Twelve spin-polarized fermions on Haldane's sphere at 2l = 26 with Gaussian repulsion

N = 12 spin-polarized fermions share the 27 orbitals of one Landau level on a sphere, a finite shell with l = 13. That is the value 2l = (5/2) N − 4 of Jain's ν = 2/5 state. With n_m the number of pairs of angular momentum 2l − m (m odd), and Haldane's pseudopotentials V_m as coefficients,
H = 0.697 n₁ + 0.496 n₃ + 0.36 n₅ + 0.267 n₇ + 0.204 n₉ + 0.159 n₁₁ + 0.127 n₁₃ + 0.105 n₁₅ + 0.089 n₁₇ + 0.078 n₁₉ + 0.07 n₂₁ + 0.065 n₂₃ + 0.063 n₂₅.
These are the rounded values for exp(−r²/18) in the n = 0 Landau level, with r the chord in magnetic lengths ℓ and radius √13. There is no neutralizing background. Bound the ground-state energy E.

Bounds are rounded outwards (lower ones down, upper ones up), and the certificate's constant down. Gaps come from the printed numbers.

The 13 numbers n_m ≥ 0 sum to 66. Spread evenly over the pair states they give 20.108, the mean energy of all 1.7×10⁷ states. The occupations 110000000111111110000000011 of the L_z orbitals give E ≤ 18.643. An unrestricted determinant (0.6 s) gives E ≤ 18.536. The best vector in 332,578 occupation states (58 s) gives E ≤ 18.211. Gaps to the best upper bound are given as shares of the 1.897 gained below that mean.

Minimizing ⟨H⟩ over mean n_m, under conditions that every state obeys, bounds E from below. The rank-k density multipole has the square G_k = 12 + 2 Σ R_k(m) n_m ≥ 0, where the 6j symbol in R_k(m) = 27(−1)^m{13 13 26−m; 13 13 k} makes it a polynomial in x = (26 − m)(27 − m)/364 − 1: R₁ = x, R₂ = (1092 x² + 3 x − 364)/725.
With G₁ alone, the minimum 14.863 has n₇ = 822/37 and n₉ ≈ 43.78, where R₁ ≈ 0.044, −0.159 and G₁ = 0. Dually, with rounded multipliers, every V_m ≥ 0.2533 + 0.3099 R₁, and Σ R_k n_m ≥ −6, so E ≥ 66·0.2533 − 6·0.3099 ≥ 14.858.
With G₁ and G₂ alone, the minimum 17.490 has n₅ ≈ 33.17, n₇ ≈ 17.06 and n₂₅ ≈ 15.77, where R₂ ≈ −0.392, −0.499, 0.984 and G₁ = G₂ = 0. Dually, again with rounded multipliers, every V_m ≥ 0.3079 + 0.3587 R₁ + 0.1137 R₂, so E ≥ 66·0.3079 − 6·0.4724 ≥ 17.487.
With G₁, …, G₃ alone, the minimum 18.076 has n₃ ≈ 14.05, n₅ ≈ 22.43, n₁₅ ≈ 25.36 and n₁₇ ≈ 4.16, where R₃ ≈ −0.433, −0.364, 0.314, 0.068 and G₁ = G₂ = G₃ = 0.
With G₁, …, G₄ alone, the minimum 18.098 has n₃ ≈ 19.79, n₅ ≈ 7.82, n₇ ≈ 7.02, n₁₃ ≈ 25.05 and n₂₃ ≈ 6.32, where R₄ ≈ −0.338, 0.111, 0.370, −0.285, 0.691 and G₁ = G₂ = G₃ = G₄ = 0.
Each row gives the bound, and the multipole that its minimum violates most, both from unrounded n_m.
conditions | E ≥ | gap | worst multipole | time
G_k, k ≤ 1 | 14.863 | 176% | G₂ = −51 | <1 ms
G_k, k ≤ 2 | 17.490 | 38% | G₃ = −45 | <1 ms
G_k, k ≤ 3 | 18.076 | 7.1% | G₄ = −17 | 1 ms
G_k, k ≤ 4 | 18.098 | 6.0% | G₁₄ = −12 | 1 ms
G_k, k ≤ 5 | 18.098 | 6.0% | G₁₄ = −12 | 2 ms
G_k, k ≤ 6 | 18.098 | 6.0% | G₁₄ = −12 | 2 ms
G_k, k ≤ 8 | 18.098 | 6.0% | G₁₄ = −12 | 2 ms
G_k, k ≤ 10 | 18.099 | 5.9% | G₁₄ = −17 | 4 ms
G_k, k ≤ 12 | 18.099 | 5.9% | G₁₄ = −17 | 5 ms
G_k, k ≤ 16 | 18.102 | 5.7% | G₁₇ = −7.5 | 10 ms
G_k, k ≤ 20 | 18.102 | 5.7% | G₂₂ = −2.3 | 10 ms
G_k, k ≤ 26 | 18.103 | 5.7% | all ≥ 0 | 20 ms
Onsager's choice, subtracting the potential's own multipole expansion, gives 18.066 (gap 7.6%).

A rounded certificate for the full linear program subtracts
0.1936 G₁ + 0.0759 G₂ + 0.0166 G₃ + 0.002 G₄ + 0.0001 G₇ + 0.0003 G₁₀ + 0.0001 G₁₁ + 0.0002 G₁₄ + 0.0001 G₁₇
from H, leaving the constant −3.46680 and pair energies ≥ 0.32671. So E ≥ 66·0.32671 − 3.46680 ≥ 18.096. The best trial state's excess of 0.115 over that sits, by unrounded values, in G₃ (40%), G₂ (35%), G₄ (10%) and n₉ (5%), with the other 10% in smaller terms. The unrounded certificate, which isn't printed, proves the stronger 18.103.

For cubic O, O†O + OO† has no three-body part, so it constrains the n_m too. Its positivity for O = a†a†a† (T1: 35 blocks up to 5×5, 60 ms) gives 18.123 (gap 4.6%). Adding O = a†a†a (T2: 39 blocks up to 13×13, 0.2 s) gives 18.168 (gap 2.3%). In all, 18.168 ≤ E ≤ 18.211, with the lower bound from the run with T2, whose own certificate isn't printed.

The mean n_m for m ≤ 19 at each optimum, and the structure factor from all the unrounded n_m (uncertified):
m | x | spread evenly | linear program | + T1, T2 | best trial
1 | 0.79 | 9.59 | 1.08 | 3.40 | 2.95
3 | 0.52 | 8.84 | 15.81 | 11.67 | 14.02
5 | 0.27 | 8.09 | 11.43 | 10.32 | 8.57
7 | 0.04 | 7.33 | 7.90 | 8.26 | 6.34
9 | −0.16 | 6.58 | 0 | 6.18 | 6.51
11 | −0.34 | 5.83 | 0.07 | 5.18 | 6.60
13 | −0.50 | 5.08 | 16.90 | 4.93 | 5.91
15 | −0.64 | 4.32 | 6.48 | 4.67 | 4.69
17 | −0.75 | 3.57 | 1.17 | 4.14 | 3.52
19 | −0.85 | 2.82 | 0 | 3.26 | 2.67
G_k/12 for k = 1, …, 12, linear program: 0, 0, 0, 0, 1.33, 2.88, 0, 1.23, 1.56, 0, 0, 0.85.
+ T1, T2: 0.00, 0.02, 0.11, 0.69, 1.32, 1.11, 1.04, 0.91, 0.76, 0.61, 0.53, 0.48.
Best trial: 0.00, 0.04, 0.23, 0.49, 0.98, 1.52, 1.26, 0.95, 0.68, 0.49, 0.39, 0.36.

Adding ⟨H⟩ ≤ 18.212 (just above the upper bound) and extremizing each quantity proves that every ground state has 2.01 ≤ ⟨n₁⟩ ≤ 5.73, 5.86 ≤ ⟨n₃⟩ ≤ 16.59, 6.30 ≤ ⟨G₆⟩ ≤ 27.71 and G₁ ≤ 0.233. As L(L + 1) = 182 G₁, its angular momentum is L ≤ 6, out of a possible 90.